A Delsarte–Yudin test of the axes through the roots of E₇ as a ground state of 1/(r² + 1)² on ℝP⁶

N = 63 undirected axes in ℝ⁷ act as classical particles. Two at an angle θ have the distance r = sin θ. The energy E sums 1/(r² + 1)² over all 1953 pairs, and E₀ is its minimum. The candidate is the axes through the roots of E₇, normalized.

Bounds are rounded outwards (lower ones down, upper ones up).

The Coxeter number is 18, so there are 7 × 18 roots. Each has its negative, 2 × 18 − 4 = 32 roots at 60°, as many at 120°, and the rest at 90°. Opposite points share an axis, so the counts at ± each inner product are added and halved.

With t = cos²θ, a pair has f(t) = 1/(2 − t)². The zonal polynomials of ℝP⁶ are P₁ = (7t − 1)/6, P₂ = (33t² − 18t + 1)/16, P₃ = (143t³ − 143t² + 33t − 1)/32, … Decimals are calculated from unrounded values, and then rounded.
t | partners n | f | P₁ | P₂ | P₃
0 | 30 | 1/4 | −1/6 | 1/16 | −1/32
1/4 | 32 | 16/49 | 1/8 | −23/256 | 35/2048
So E/N = ½ Σ n f = 1759/196. The candidate's structure factors S_k = 1 + Σ n P_k are S₁ = 0, S₂ = 0, S₃ = 39/64, so it's a 2-design. Any configuration's S_k are sums of squares, and for h = Σ c_k P_k,
2E/N = 63c₀ − h(1) + Σ n (f − h) + Σ_(k≥1) c_k S_k.
A bound needs h ≤ f and c₁, c₂, … ≥ 0.

Equality needs h to touch f at each of the candidate's values of t, tangentially except at 0. That takes degree 2, which the design's strength covers. The divided differences of f at 0, 1/4, 1/4 are
order 0: 1/4, 16/49, 16/49
order 1: 15/49, 128/343
order 2: 92/343
Newton's products expand as
t = 1/7 + (6/7) P₁
t(t − 1/4) = 1/84 + (39/154) P₁ + (16/33) P₂
So h = 8555/28812 + (8724/26411) P₁ + (1472/11319) P₂. The slack f − h = (4/343)t(t − 1/4)²(60 − 23t)/(2 − t)² is nonnegative on [0, 1).

Hence E₀/N ≥ (63c₀ − h(1))/2 = (63 × 8555/28812 − 1039/1372)/2. Both slack sums vanish exactly on the candidate, so it is a ground state, and 8.974489 ≤ E₀/N ≤ 8.974490. Newton's products have no negative coefficient on P₁, P₂, …, so the proof works for every f with nonnegative derivatives: the candidate is universally optimal in Cohn and Kumar's sense.

Lower degrees give 8.85 (degree 1, contacts at 0.129).